Diffusion coefficient of an exclusion process with neighbour-dependent hopping

Each site of an infinite chain is empty (0) or holds a particle (1). Strings of adjacent sites change at these rates:
0100 ⇌ 0010: 1 both ways
0101 ⇌ 0011: 2 both ways
1100 ⇌ 1010: 2 both ways
In equilibrium the sites are independent, and 0, 1 have probabilities 3/4, 1/4. Particles are conserved, so there is no gap: if nothing else is conserved, hydrodynamics predicts that a wave of small wave number k relaxes at the rate Dk². Bound the Green–Kubo coefficient D.

Bounds are rounded outwards (lower ones down, upper ones up). Percentages come from the printed bounds, and the one after “at least” is rounded down.

The density is 1/4, and the particle number's variance per site is χ = 3/16. By the Varadhan–Spohn formula, Dχ is the infimum of ΣPc(d + δG)². The sum is over the forward moves, of probability P, rate c and particle displacement d, and δG is the change in any weighted count G of local patterns. G = 0 gives Dχ ≤ (27/256) + (9/256)(2) + (9/256)(2) = 63/256, so D ≤ 21/16.

Upper bounds. Let N count a pattern, with * for any site. Scaling one count optimally removes b²/A, where b = ΣPc·d·δG and A = ΣPc·δG². For G = N(1*11) − N(11*1), the flux Pc, in units of 1/65536, splits by (d, δG) as (1, −1): 3780, (1, 0): 11187, (1, 1): 1134, (1, 2): 27. The distinct gains from a pattern of up to 4 sites that contains no 0, alone or less its mirror image:
G | b | A | D ≤
N(1*11) | −81/4096 | 81/2048 | 1.260
N(1*11) − N(11*1) | −81/2048 | 0.07663 | 1.204

Lower bounds. Take other reversible rates a, of either sign, on the same moves, such that forward minus backward rates in a window equal h(window less its last site) − h(window less its first). Then ΣPa·δG = 0 for every G, and Cauchy–Schwarz gives Dχ ≥ (ΣPad)²/Σ(Pa²/c).
With each rule padded to 4 sites, take a = 2 for 0100→0010, 1 for 0101→0011, 1 for 1100→1010. Then h = 2[*1*] − [*11] + [1*1] − [11*], where brackets test a pattern. So Dχ ≥ (9/32)²/(117/256), and D ≥ 12/13.
With each rule padded to 6 sites, take a = 4 for 001000→000100, 6 for 001001→000101, 6 for 101000→100100, 8 for 101001→100101, 3 for 001010→000110, 3 for 001011→000111, 5 for 101010→100110, 5 for 101011→100111, 3 for 011000→010100, 5 for 011001→010101, 3 for 111000→110100, 5 for 111001→110101. Then h = 4[**1**] + 2[**1*1] − [**11*] − 2[**111] − 2[*1**1] + 3[*1*1*] + 2[*1*11] − [*11**] − 2[*111*] − 2[1**1*] + 2[1*1**] + 2[11*1*] − 2[111**]. So Dχ ≥ (99/128)²/(1665/512), and D ≥ 363/370.

Optimizing over all patterns, or all such rates, within a window:
sites | independent choices of a | D ≥ | D ≤ | seconds
2 | – | – | 1.313 | <0.01
3 | – | – | 1.313 | <0.01
4 | 1 | 0.9230 | 1.204 | <0.01
5 | – | – | 1.202 | 0.01
6 | 2 | 0.9813 | 1.1970 | 0.02
7 | – | – | 1.1964 | 0.1
8 | 5 | 1.181 | 1.1958 | 0.5
10 | 14 | 1.1883 | – | 1

So 1.1883 ≤ D ≤ 1.1958, a width of 0.63% of the upper bound. The uncorrelated estimate G = 0 is too high by at least 9.7%. With the same rates at other densities (a on 8 sites, G on 7):
density | bound from G = 0 | D ≥ | D ≤
1/28 | 1.068 | 1.063 | 1.064
1/10 | 1.170 | 1.139 | 1.142
1/2 | 1.250 | 1.030 | 1.057
3/4 | 0.8125 | 0.6989 | 0.7074